Completing the square for a linear rotor in an axial field

(a) A linear rotor has H = L² + V with V = 2 cos θ + 16 cos²θ, in units of its rotational constant. E₀ is its lowest energy with L_z = 1. Bound E₀ from below by factorizing H, and from above by a trial state.
(b) As in (a), with V = 16 cos θ + 16 cos²θ.

Bounds are rounded outwards (lower ones down, upper ones up). Gaps, and the percentages by which bounds miss, come from the rounded numbers as printed.

(a) Writing ψ = f(θ) sin θ e^(iϕ) turns H into −∇² + V on f, where ∇²f = f″ + 3f′ cot θ, with weight sin³θ, and V gains the constant 2. With c = cos θ ∈ [−1, 1] and the constant 2 included, V = 16c² + 2c + 2.

For real W(θ), integrating ‖f′ + Wf‖² by parts gives H = A†A + U, with A = d/dθ + W and U = V + div W − W², where div W = W′ + 3W cot θ. As A†A ≥ 0, E₀ ≥ inf U, and a number lies under U if the difference can be written with no negative term.

With W = ac sin θ, U = a²c⁴ + (−a² + 5a + 16)c² + 2c + 2 − a, and inf U is largest near a = −2.00. For W = −2c sin θ,
  div W = 2 − 10c² and W² = 4c² − 4c⁴
  U = 4c⁴ + 2c² + 2c + 4
  U − 18/5 = 4c⁴ + 2c² + 2c + 2/5 = 4(c² − 1/8)² + 3(c + 1/3)² + 1/240 ≥ 0
so E₀ ≥ 18/5 = 3.6.

With W = (bc + a) sin θ, U = b²c⁴ + 2abc³ + (a² − b² + 5b + 16)c² + (−2ab + 4a + 2)c − a² − b + 2, and inf U is largest near a = −0.244 and b = −2.34. For W = (−19c/8 − 1/4) sin θ,
  div W = −95c²/8 − c + 19/8 and W² = −361c⁴/64 − 19c³/16 + 357c²/64 + 19c/16 + 1/16
  U = 361c⁴/64 + 19c³/16 − 93c²/64 − 3c/16 + 69/16
  U − 67/16 = (c − 1/3)²[(361/64)(c + 25/57)² + 1627/43776] + (4225/43776)(c + 11/195)² ≥ 0
so E₀ ≥ 67/16 > 4.187.

Upper bound. The mean energy of any trial state is at least E₀. Take f = 1 − c/2, so that f′ = (1/2) sin θ. Averaging over the normalized measure, ⟨cⁿ⁺²⟩/⟨cⁿ⟩ = (n + 1)/(n + 5) and odd moments vanish, so ⟨c²⟩ = 1/5 and ⟨c⁴⟩ = 3/35. Then
  norm = ⟨c²/4 − c + 1⟩ = 1/20 + 1 = 21/20
  kinetic = ⟨−c²/4 + 1/4⟩ = −1/20 + 1/4 = 1/5
  potential = ⟨4c⁴ − 31c³/2 + 29c²/2 + 2⟩ = 12/35 + 29/10 + 2 = 367/70
and E₀ ≤ (1/5 + 367/70)/(21/20) = 254/49 < 5.184.

A more flexible state does better. Take f = 1 − c/6 − 5c²/6, so that f′ = (5c/3 + 1/6) sin θ. With ⟨c⁶⟩ = 1/21 as well,
  norm = ⟨25c⁴/36 + 5c³/18 − 59c²/36 − c/3 + 1⟩ = 5/84 − 59/180 + 1 = 461/630
  kinetic = ⟨−25c⁴/9 − 5c³/9 + 11c²/4 + 5c/9 + 1/36⟩ = −5/21 + 11/20 + 1/36 = 107/315
  potential = ⟨100c⁶/9 + 35c⁵/6 − 437c⁴/18 − 145c³/18 + 217c²/18 + 4c/3 + 2⟩ = 100/189 − 437/210 + 217/90 + 2 = 386/135
and E₀ ≤ (107/315 + 386/135)/(461/630) = 6046/1383 < 4.372.

So 4.187 ≤ E₀ ≤ 4.372, a gap of 4.2% of the height above the bottom of the well (4.40). Numerically (uncertified) E₀ ≈ 4.3382. On the same scale the lower bounds 3.600 and 4.187 miss it by 17% and 3.4%, and the upper bounds 5.184 and 4.372 by 19% and 0.77%. In the numerical state, and for the last W, ⟨A†A⟩ makes up 3% of E₀ − 67/16 and ⟨U − 67/16⟩ the other 97%.

(b) With c = cos θ ∈ [−1, 1] and the constant 2 included, V = 16c² + 16c + 2.

With W = a sin θ, U = (a² + 16)c² + (4a + 16)c + 2 − a², and inf U is largest near a = −0.869. For W = −sin θ,
  div W = −4c and W² = 1 − c²
  U = 17c² + 12c + 1
  U + 9/8 = 17c² + 12c + 17/8 = 17(c + 6/17)² + 1/136 ≥ 0
so E₀ ≥ −9/8 = −1.125.

With W = (bc + a) sin θ, U = b²c⁴ + 2abc³ + (a² − b² + 5b + 16)c² + (−2ab + 4a + 16)c − a² − b + 2, and inf U is largest near a = −1.84 and b = −2.12. For W = (−21c/10 − 11/6) sin θ,
  div W = −21c²/2 − 22c/3 + 21/10 and W² = −441c⁴/100 − 77c³/10 + 236c²/225 + 77c/10 + 121/36
  U = 441c⁴/100 + 77c³/10 + 2003c²/450 + 29c/30 + 133/180
  U − 33/50 = (c + 1/6)²[(441/100)(c + 89/126)² + 101/73800] + (464/9225)(c + 19/32)² ≥ 0
so E₀ ≥ 33/50 = 0.66.

Upper bound. Take f = 1 − 3c/2, so that f′ = (3/2) sin θ. Averaging over the normalized measure, ⟨cⁿ⁺²⟩/⟨cⁿ⟩ = (n + 1)/(n + 5) and odd moments vanish, so ⟨c²⟩ = 1/5 and ⟨c⁴⟩ = 3/35. Then
  norm = ⟨9c²/4 − 3c + 1⟩ = 9/20 + 1 = 29/20
  kinetic = ⟨−9c²/4 + 9/4⟩ = −9/20 + 9/4 = 9/5
  potential = ⟨36c⁴ − 12c³ − 55c²/2 + 10c + 2⟩ = 108/35 − 11/2 + 2 = −29/70
and E₀ ≤ (9/5 − 29/70)/(29/20) = 194/203 < 0.956.

So 0.660 ≤ E₀ ≤ 0.956, a gap of 6.2% of the height above the bottom of the well (4.74). Numerically (uncertified) E₀ ≈ 0.7377. On the same scale the lower bounds −1.125 and 0.660 miss it by 39% and 1.6%, and the upper by 4.6%. In the numerical state, and for the last W, ⟨A†A⟩ makes up 9% of E₀ − 33/50 and ⟨U − 33/50⟩ the other 91%.